A Delsarte–Yudin test of an eigenspace embedding of the block graph of a Steiner system S(2, 5, 61) as a ground state of 1/(r² + 2) on S⁵⁹

N = 183 classical particles lie on the unit sphere in ℝ⁶⁰, and r is the chord between two. The energy E sums 1/(r² + 2) over all 16653 pairs, and E₀ is its minimum. The candidate is the vertices of the block graph of a Steiner system S(2, 5, 61), which is distance-regular with intersection array {70, 40; 1, 25}, projected on the eigenspace 9 of its adjacency matrix and normalized.

Bounds are rounded outwards (lower ones down, upper ones up). Unlike other decimals, differences from a bound (also as percentages) use its printed value.

A vertex has 70, 112 others at graph distances 1, 2. The eigenvalue equation for the inner products t_i at distance i reads 70t₁ = 9, 1 + 29t₁ + 40t₂ = 9t₁, so they are 9/70, −5/56. Their squares sum to 61/20 over all vertices, which confirms the dimension 183/(61/20) = 60.

With t = x·y = 1 − r²/2, a pair has f(t) = 1/(4 − 2t). The zonal polynomials of S⁵⁹ are P₁ = t, P₂ = (60t² − 1)/59, P₃ = (62t³ − 3t)/59, P₄ = (3968t⁴ − 372t² + 3)/3599, … Decimals are calculated from unrounded values, and then rounded.
t | partners n | f | P₂ | P₃ | P₄
−5/56 | 112 | 28/117 | −409/46256 | 19645/5180672 | 361/4533088
9/70 | 70 | 35/131 | −2/14455 | −0.0043041 | −0.00057379
So E/N = ½ Σ n f = 348733/15327. The candidate's structure factors S_k = 1 + Σ n P_k are S₁ = 0, S₂ = 0, S₃ = 1.1234, S₄ = 0.96875, so it's a 2-design. Any configuration's S_k are sums of squares, and for h = Σ c_k P_k,
2E/N = 183c₀ − h(1) + Σ n (f − h) + Σ_(k≥1) c_k S_k.
A bound needs h ≤ f and c₁, c₂, … ≥ 0.

Interpolating f at its own −5/56, −5/56, 9/70, 9/70 gives Newton coefficients 28/117, 1568/13689, 0.061207, 0.03270603, and h = 0.2510452 + 0.1265667 P₁ + 0.06179493 P₂ + 0.03112348 P₃. It proves E₀/N ≥ 22.7353, and misses the candidate by (c₃S₃)/2 ≈ 0.018.

In an ideal 3-design, the 182 partners would have Σt = −1, Σt² = 41/20, Σt³ = −1. Gauss quadrature puts them at the roots of 2440t² + 1180t − 21, that is at −0.5008, 0.0172, with weights 7.97, 174.03. Let h touch f nearby. The divided differences of f at −1/2, −1/2, 0, 0 are
order 0: 1/5, 1/5, 1/4, 1/4
order 1: 2/25, 1/10, 1/8
order 2: 1/25, 1/20
order 3: 1/50
Newton's products expand as
t + 1/2 = 1/2 + P₁
(t + 1/2)² = 4/15 + P₁ + (59/60) P₂
(t + 1/2)²t = 1/60 + (37/124) P₁ + (59/60) P₂ + (59/62) P₃
So h = 251/1000 + (781/6200) P₁ + (59/1000) P₂ + (59/3100) P₃. The slack f − h = (1/50)(t + 1/2)²t²/(2 − t) is nonnegative on [−1, 1). Hence E₀/N ≥ (183c₀ − h(1))/2 = (183 × 251/1000 − 91/200)/2, and
22.7390 ≤ E₀/N ≤ 22.7529.

These bounds differ by 0.0139, which is 15% of the 0.0931 saved over random positions. Of the slack, 5.2% comes from t = −5/56, 17.6% from t = 9/70 and 77.2% from S₃.

Lower degrees give 22.687 (degree 1, contacts at −0.005) and 22.730 (degree 2, contacts at −1, 0.006).